Temple and Schur bounds for Fe₂Mo as a sulfide-bridged linear trimer

Site 1 is Fe²⁺ (s = 2); site 2 is Fe³⁺ (s = 5/2); site 3 is Mo³⁺ (s = 3/2). H = Σ J Sᵢ·Sⱼ over 3 bonds (model values, cm⁻¹):
J = 180 on 2–3
J = 170 on 1–3
J = 130 on 1–2
Bound E(S), the lowest energy of total spin S, and find the ground state's spin.

Bounds are rounded outwards (lower ones down, upper ones up), and the terms of Schur's sum are rounded up. Errors and differences come from the printed numbers.

With S(…) summing spins, H is H₀ = 130 S₁·S₂ + 180 S(1,2)·S₃ plus V = −10 S₁·S₃. If S(1,2) has spin a, H₀ has Kambe's levels ε = −25 a(a+1) + 90 S(S+1) − 1296.25. Also −10 S₁·S₃ ≥ −10×2×(3/2) = −30.

By Weyl, a sector's nth level is at least its nth ε − 30; ρ is this bound for n = 2. Its first Kambe state has ⟨H⟩ = η ≥ E, where each bond of V adds J × projection factors × the dot product of the groups it joins. V's squared elements w to other states follow from 6j symbols, and only nonzero ones are listed. Temple gives E ≥ η − Σw/(ρ − η) if η < ρ. The Schur complement gives E ≥ L if L < ρ and Σ w/(ε − 30 − L) ≤ η − L.

S = 1, 3 multiplets: a = 5/2 at ε = −1335, 3/2 at −1210, 1/2 at −1135.
  η = −1335 − 10×(12/35)×(−21/4) = −1317, and ρ = −1240.
  To a = 3/2 at −1210: w = 10²×54/25 = 216
  Temple: E ≥ −1317 − 216/77 ≥ −1319.81.
  Schur: L = −1319.71 works, as 216/79.71 ≤ 2.71 ≤ 2.71.

S = 0, 1 multiplet: a = 3/2 at ε = −1390.
  η = −1390 − 10×(2/15)×(−15/4) = −1385, which is E.

Diagonalization certifies −1318.9583 ≤ E(1) ≤ −1318.9582. Errors from that upper end, relative to η − E ≈ −1317 + 1318.9582 = 1.9582, with Schur and Ritz keeping the lowest Kambe states exactly:
  Weyl: ≥ −1365 (2351%)
  Temple: ≥ −1319.81 (43%)
  1 state: ≥ −1319.71 (38%), ≤ −1317 (100%)
  2 states: ≥ −1318.9619 (0.19%), ≤ −1318.918 (2.1%)

For other spins Weyl gives E(2) ≥ −1180 from a = 7/2, E(3) ≥ −865 from a = 9/2, E(4) ≥ −145 from a = 9/2, and no less for the rest. So S = 0 is lowest, by between −1318.9583 + 1385 = 66.0417 and −1318.9582 + 1385 = 66.0418 cm⁻¹.